When does a Dirac level dive? Critical couplings of the softened Coulomb field 25 ln(1 + 1/(25r)) in two dimensions

In the continuum in two dimensions (ħ = c = 1, unit mass), the radial Dirac equations are G′ + κG/r = (1 + E − V)F and F′ − κF/r = (1 − E + V)G. Here V = −ζf, with f = 25 ln(1 + 1/(25r)). For κ = −1/2, 1/2 and −3/2, bound the ζ at which the lowest level reaches the lower continuum, E = −1. Errors are relative to that ζ.

Bounds are rounded outwards (lower ones down, upper ones up). Errors come from the printed numbers.

At E = −1, eliminating F leaves the form ∫[(G′ + κG/r)²/(ζf) + (2 − ζf)G²] dr, which is positive until the level dives. Completing the square with any y(r) gives ζ ≥ inf L, where L = (2 + y′ − 2κy/r)/((1 + y²)f). Setting the form to zero for a trial G, with averages in G², gives ζ ≤ (1 + √(1 + PK))/P, with P = ⟨f⟩ and K = ⟨(G′/G + κ/r)²/f⟩. From a simple start, and with coefficients from convex optimization, each step adds the term that does best and can be rounded and proved in interval arithmetic, with near ties going to the shorter formula. A few of the others, picked by rank, are compared with it, using unrounded and uncertified optima. The tables give L at a few radii, the lower bound's error, and the time to round and prove it. Errors are measured from the middle of a validated node count's interval.

Take κ = −1/2.
1. With y = 0.8, L = (2 + 0.8/r)/(1.64f) ≥ 0.721, tightest at r ≈ 0.083.
2. Adding ln(1 + 20r) removes 89% of the error. That gain would be 92% as large with r/(0.2 + r) and 41% with 1/(0.02 + r). With y = 0.27 + 0.506 ln(1 + 20r), y′ + y/r = 0.27/r + 0.506(ln(1 + 20r)/r + 20/(1 + 20r)) and L ≥ 0.946, tightest at r ≈ 0.027 and 0.32.
3. Adding r/√(0.0004 + r²) removes 61% of the error. That gain would be 88% as large with r/(0.0025 + r²) and 20% with 1/(0.05 + r). With y = 0.1 + 0.49 ln(1 + 20r) + 0.157r/√(0.0004 + r²), y′ + y/r = 0.1/r + 0.49 ln(1 + 20r)/r + 9.8/(1 + 20r) + 15.7(1 + 1250r²)/(1 + 2500r²)^(3/2) and L ≥ 0.963, tightest at r ≈ 0.0064, 0.044 and 0.25.
4. Adding r/(0.2 + r) removes 61% of the error. That gain would be 73% as large with r/√(0.04 + r²) and 8.9% with r e^(−200r). With y = 0.13 + 0.9 ln(1 + 20r) + 0.082r/√(0.0004 + r²) − 1.184r/(0.2 + r), y′ + y/r = 0.13/r + 0.9 ln(1 + 20r)/r + 18/(1 + 20r) + 8.2(1 + 1250r²)/(1 + 2500r²)^(3/2) − 5.92(2 + 5r)/(1 + 5r)² and L ≥ 0.9697, tightest at r ≈ 0.012, 0.16 and 0.53.
A node count gives 0.97397 < ζ < 0.97398.
step | L(0.005) | L(0.032) | L(0.11) | L(0.35) | L(1) | error | time
1 | 1.798 | 0.812 | 0.729 | 0.966 | 1.741 | 26% | 20 ms
2 | 1.237 | 0.948 | 0.963 | 0.947 | 1.023 | 2.9% | 60 ms
3 | 0.969 | 0.966 | 0.968 | 0.967 | 1.059 | 1.1% | 0.2 s
4 | 1.0096 | 0.9703 | 0.9701 | 0.9703 | 0.9770 | 0.44% | 0.3 s
G = √r e^(−5.2r) has P ≈ 7.47141 and K = ⟨5.2²/f⟩ ≈ 5.71406, so ζ ≤ 1.019 (4.6%). G = √r e^(−3.9√r) has P ≈ 6.64327 and K = ⟨(1.95/√r)²/f⟩ ≈ 4.45854, so ζ ≤ 0.9835 (0.98%).

Take κ = 1/2.
1. With y = −0.8, L = (2 + 0.8/r)/(1.64f) ≥ 0.72, tightest at r ≈ 0.083.
2. Adding 1/√r removes 81% of the error. That gain would be 97% as large with ln(1 + 100r). With y = 0.4 − 0.353/√r, y′ − y/r = −0.4/r + 0.5295/r^(3/2) and L ≥ 1.127, tightest at r ≈ 0.012 and 0.19.
3. Adding √r removes 79% of the error. That gain would be 95% as large with ln(1 + 5r). With y = −0.15 − 0.255/√r + 1.15√r, y′ − y/r = 0.15/r + 0.3825/r^(3/2) − 0.575/√r and L ≥ 1.204, tightest at r ≈ 0.038 and 0.27.
A node count gives 1.22413 < ζ < 1.22414.
step | L(0.004) | L(0.023) | L(0.081) | L(0.27) | L(1) | error | time
1 | 2.05 | 0.89 | 0.72 | 0.88 | 1.74 | 41% | 10 ms
2 | 1.195 | 1.148 | 1.170 | 1.153 | 2.167 | 7.9% | 60 ms
3 | 1.439 | 1.212 | 1.211 | 1.207 | 1.284 | 1.6% | 0.1 s
G = r^(3/2) e^(−9.5r) has P ≈ 5.44750 and K = ⟨(2/r − 9.5)²/f⟩ ≈ 7.93741, so ζ ≤ 1.41 (15%). G = r^(3/2) e^(−8.9r^(1/3)) has P ≈ 4.66140 and K = ⟨(2/r − 89/(30r^(2/3)))²/f⟩ ≈ 4.56260, so ζ ≤ 1.2269 (0.23%).

Take κ = −3/2.
1. With y = 0.9, L = (2 + 2.7/r)/(1.81f) ≥ 1.86, tightest at r ≈ 0.16.
2. Adding ln(1 + 50r) removes 92% of the error. That gain would be 96% as large with r/(0.2 + r). With y = 0.12 + 0.338 ln(1 + 50r), y′ + 3y/r = 0.36/r + 1.014 ln(1 + 50r)/r + 16.9/(1 + 50r) and L ≥ 2.055, tightest at r ≈ 0.25.
3. Adding 1/(0.1 + r) removes 84% of the error. That gain would be 98% as large with r e^(−5r). With y = −0.43 + 0.496 ln(1 + 50r) + 0.0531/(0.1 + r), y′ + 3y/r = −1.29/r + 1.488 ln(1 + 50r)/r + 24.8/(1 + 50r) + 0.531(3 + 20r)/(r(1 + 10r)²) and L ≥ 2.0686, tightest at r ≈ 0.073 and 0.38.
A node count gives 2.07125 < ζ < 2.07126.
step | L(0.02) | L(0.075) | L(0.18) | L(0.4) | L(1) | error | time
1 | 2.76 | 1.96 | 1.87 | 2.03 | 2.65 | 10% | 10 ms
2 | 2.057 | 2.074 | 2.059 | 2.066 | 2.197 | 0.78% | 60 ms
3 | 2.0728 | 2.0686 | 2.0703 | 2.0687 | 2.1068 | 0.13% | 0.2 s
G = r^(3/2) e^(−8.9r) has P ≈ 5.14450 and K = ⟨8.9²/f⟩ ≈ 19.3300, so ζ ≤ 2.143 (3.5%). G = r^(3/2) e^(−7.7√r) has P ≈ 4.77740 and K = ⟨(3.85/√r)²/f⟩ ≈ 16.4026, so ζ ≤ 2.0741 (0.14%).

The local and trial bounds alone prove that κ = −1/2 dives before κ = 1/2, and prove that κ = 1/2 dives before κ = −3/2.